Classical Heisenberg spins on the kagome bilayer, with J₁ and J₁′

The infinite kagome bilayer consists of the integer points (x, y, z) with z = 0 or 1, and x and y not both even, with metric R² = x² + xy + y² + z². Each site has a classical unit vector S in three dimensions, and H = Σ J Sᵢ·Sⱼ, counting each pair once, with couplings labelled by symmetry class.

class | R² | example | pairs per site
1 | 1 | (1,0,0) to (0,1,0), Δz = 0 | 2
1′ | 1 | (1,0,0) to (1,0,1), Δz = ±1 | 1/2

Bound the ground-state energy per site, E₀, for (J₁, J₁′) = (6, 1), (20, −7), (2, 1) and (5, 2).

The Luttinger–Tisza method relaxes |S| = 1 on every site to ⟨|S|²⟩ = 1 on average. The energy is then a quadratic form in Fourier modes, so E₀ ≥ min λ(k), where λ is the lowest eigenvalue of Λ = ½ Σ J e^(ik·r), summed over the separations r from one sublattice to another. Here k·r = ux + vy, and the sublattices are those of (0,1,0), (1,0,0), (0,1,1), (1,0,1), (1,1,0) and (1,1,1). The nonzero upper entries are
Λ₁₂ = Λ₃₄ = J₁ cos(u−v)
Λ₁₃ = Λ₂₄ = Λ₅₆ = (1/2)J₁′
Λ₁₅ = Λ₃₆ = J₁ cos u
Λ₂₅ = Λ₄₆ = J₁ cos v

Symmetric points of the zone, with some exact eigenvalues, are:
k₁ = (0°, 0°): (−2J₁ − J₁′)/2 (×2), (J₁′ − 2J₁)/2 (×2), (4J₁ − J₁′)/2, (4J₁ + J₁′)/2
k₂ = (90°, 0°): (−2J₁ − J₁′)/2, −J₁′/2, (J₁′ − 2J₁)/2, (2J₁ − J₁′)/2, J₁′/2, (2J₁ + J₁′)/2
k₃ = (−60°, 60°): (−2J₁ − J₁′)/2, (J₁′ − 2J₁)/2, (J₁ − J₁′)/2 (×2), (J₁ + J₁′)/2 (×2)

For (6, 1), in terms of each class's mean C = ⟨Sᵢ·Sⱼ⟩, the energy per site is E = 12C₁ + (1/2)C₁′ ≥ −25/2. A squared sum of the spins a, b, c, … of a cluster is never negative, and averaging it over the cluster's symmetry images constrains these means. Brackets give the classes of its pairs.
On the equilateral triangle a (1,0,0), b (0,1,0), c (1,1,0) [all pairs in class 1], ⟨|a + b + c|²⟩ = 3 + 6C₁, so L₁ = 1 + 2C₁ ≥ 0. So E + 13/2 = 6L₁ + (1/2)(1 + C₁′) ≥ 0.
In floating point, λ = −13/2, −13/2, −13/2 at the symmetric points. The least found is −13/2, at every k sampled.
Coplanar spins at azimuth k·r + φ on the site at r (one φ for each sublattice), with k = (60°, −60°), φ = (0°, 0°, 180°, 180°, 180°, 0°), all at polar angle 90° (as whenever none is given), have C = (−1/2, −1) and E = −13/2. So E₀ = −13/2. Relative to the size of the upper bound, the gaps were 92% (bonds) and 0 (squares). The lower bound used only ⟨|S|²⟩ = 1, so it holds for every mode. The uniform mode has eigenvalue 25/2, so at magnetization M, E ≥ −13/2 + 19M², and a field h ≥ 38, which adds −hM, saturates the spins.

For (20, −7), E = 40C₁ − (7/2)C₁′ ≥ −87/2. Better, E + 47/2 = 20L₁ + (7/2)(1 − C₁′) ≥ 0.
Here λ = −47/2, −47/2, −47/2 at the symmetric points. The least found is −47/2, at every k sampled.
Coplanar spins with k = (0°, 0°), φ = (0°, 120°, 0°, 120°, −120°, −120°) have C = (−1/2, 1) and E = −47/2. So E₀ = −47/2. The gaps were 85% (bonds) and 0 (squares).

For (2, 1), E = 4C₁ + (1/2)C₁′ ≥ −9/2. Better, E + 5/2 = 2L₁ + (1/2)(1 + C₁′) ≥ 0.
Here λ = −5/2, −5/2, −5/2 at the symmetric points. The least found is −5/2, at every k sampled.
Coplanar spins with k = (0°, 0°), φ = (0°, −120°, 180°, 60°, 120°, −60°) have C = (−1/2, −1) and E = −5/2. So E₀ = −5/2. The gaps were 80% (bonds) and 0 (squares).

For (5, 2), E = 10C₁ + C₁′ ≥ −11. Better, E + 6 = 5L₁ + (1 + C₁′) ≥ 0.
Here λ = −6, −6, −6 at the symmetric points. The least found is −6, at every k sampled.
Coplanar spins with k = (120°, 60°), φ = (0°, 180°, 180°, 0°, 0°, 180°) have C = (−1/2, −1) and E = −6. So E₀ = −6. The gaps were 83% (bonds) and 0 (squares).